Casimir bounds for Mn₁₀ as a closed ladder of 5 rungs with crossed diagonals

All 10 sites are Mn³⁺ (s = 2). H = Σ J Sᵢ·Sⱼ over 25 bonds (model values, cm⁻¹):
J = 6 on the path 1–2–…–10, 1–5, 1–7, 1–10, 2–6, 2–8, 3–7, 3–9, 4–8, 4–10, 5–9, 6–10
J = −4 on 1–6, 2–7, 3–8, 4–9, 5–10
Bound E₀, the lowest of its 9,765,625 energies, by splitting H into solvable pieces.

Bounds are rounded outwards (lower ones down, upper ones up). Gaps, the slack and its shares come from the printed numbers.

If H is a sum of pieces, E₀ is at least the sum of their lowest eigenvalues. S(A) sums the spins on the sites A, so S(A)² = Σ s(s+1) + 2Σ Sᵢ·Sⱼ. Two such spins of sizes a and b, coupled to c (written a ⊗ b → c), have S(A)·S(B) = [c(c+1) − a(a+1) − b(b+1)]/2. Images are under the 320 symmetries generated by (5 10), (4 9), (1 2)(3 5)(6 7)(8 10) and (1 5 4 3 2)(6 10 9 8 7).

Minimizing each bond, E₀ ≥ −20×6×2×(2 + 1) − 5×4×2×2 = −800. That would need S₁·S(2,5,7,10) = −4×6 = −24, below its minimum −18.

A star is a site with some of its neighbours. A linear program shares the couplings among stars:
  3 S₁·S(2,5,7,10) ≥ −3×2×(8 + 1) = −54 [10 images]
  −4 S₁·S₆ ≥ −4×2×2 = −16; likewise S₂·S₇, S₃·S₈, S₄·S₉ and S₅·S₁₀
Pairs in several pieces get their full J: 2×3 = 6 on 1–2 (and pairs equivalent by symmetry). So E₀ ≥ −10×54 − 5×16 = −620. Triangles and tetrahedra such as S(1,2,6,7)² gain nothing. Bicliques such as S(1,6)·S(2,5,7,10) gain nothing.

S(A)², S(B)² and S(A)·S(B) commute, so mixed pieces are solvable too, bonded or not:
  2.52 S₁·S(2,5,7,10) + 0.36 S(2,5,7,10)² is least at 2 ⊗ 7 → 5: 2.52×(−16) + 0.36×56 = −20.16 [10 images]
  −0.72 S₁·S(3,4,8,9) + 0.24 S(3,4,8,9)² is least at 2 ⊗ 3 → 5: −0.72×6 + 0.24×12 = −1.44 [10 images]
  −8.8 S₁·S₆ ≥ −8.8×2×2 = −35.2; likewise S₂·S₇, S₃·S₈, S₄·S₉ and S₅·S₁₀
Pairs in several pieces get their full J: 2×2.52 + 2×0.48 = 6 on 1–2; 2×0.72 − 2×0.72 = 0 on 1–3; 4×0.72 + 4×0.48 − 8.8 = −4 on 1–6 (and pairs equivalent by symmetry). Subtract the squares' s(s+1) terms, 24×6 = 144. So E₀ ≥ −10×20.16 − 10×1.44 − 5×35.2 − 144 = −536.

Any state's mean energy bounds E₀ from above. A collinear state with 2, 4, 7, 9 down frustrates 1–5, 1–10, 5–6, 6–10 and gives −16×24 − 5×16 + 4×24 = −368. In a coupled state Sᵢ acts as gᵢS(A) (projection theorem), with g = 1 at first. Joining A to B adds the energy K times the product S(A)·S(B), where K = Σ J gᵢgⱼ over the bonds between them:
  Align S(1,4,6,9) to 8: g = 1/4, inner bonds −2×4×4 = −32.
  Align S(2,7) to 4: g = 1/2, inner bonds −4×4 = −16.
  Align S(3,8) to 4: g = 1/2, inner bonds −4×4 = −16.
  Align S(5,10) to 4: g = 1/2, inner bonds −4×4 = −16.
  S(2,7) with S(3,8), 4 ⊗ 4 → 4: product (20 − 20 − 20)/2 = −10, K = 4×6×(1/2)×(1/2) = 6, energy −60; g scales by 1/2 and 1/2.
  S(2,3,7,8) with S(5,10), 4 ⊗ 4 → 8: product (72 − 20 − 20)/2 = 16, K = 0, energy 0; g scales by 1/2 and 1/2.
  S(1,4,6,9) with S(2,3,5,7,8,10), 8 ⊗ 8 → 0: product (0 − 72 − 72)/2 = −72, K = 8×6×(1/8)×(1/4) + 8×6×(1/4)×(1/4) = 4.5, energy −324.
So E₀ ≤ −32 − 3×16 − 60 − 324 = −464, with S = 0.

method | certified E₀ | relative gap to −527.69
25 bonds | ≥ −800.00 | 52%
+ 260 stars | ≥ −620.00 | 17%
+ 25 triangles and tetrahedra | ≥ −620.00 | 17%
+ 60 bicliques | ≥ −620.00 | 17%
25 pieces as above | ≥ −536.00 | 1.6%
SDP, ⟨O†O⟩ ≥ 0 for O linear in the spins (3 moments, <0.1 s) | ≥ −702.50 | 33%
SDP, O quadratic (29 moments, <0.1 s) | ≥ −527.95 | 0.049%
collinear | ≤ −368.00 | 30%
coupled | ≤ −464.00 | 12%
matrix-product state (39 multiplets kept, S = 0, 0.8 s) | ≤ −527.69 | 0

Uncertified ⟨Sᵢ·Sⱼ⟩, averaged over images, in the matrix-product state (coupled state in brackets): −3.73 (−3.20) on 1–2, 4.00 (4.00) on 1–6. The last split's slack, −527.69 + 536 = 8.31, divides among its pieces by how far their means in that state (from unrounded correlations) exceed their minima:
piece | mean | minimum | share with images
2.52 S₁·S(2,5,7,10) + 0.36 S(2,5,7,10)² | −19.66 | −20.16 | 60%
−0.72 S₁·S(3,4,8,9) + 0.24 S(3,4,8,9)² | −1.108 | −1.44 | 40%
−8.8 S₁·S₆ | −35.2 | −35.2 | 0%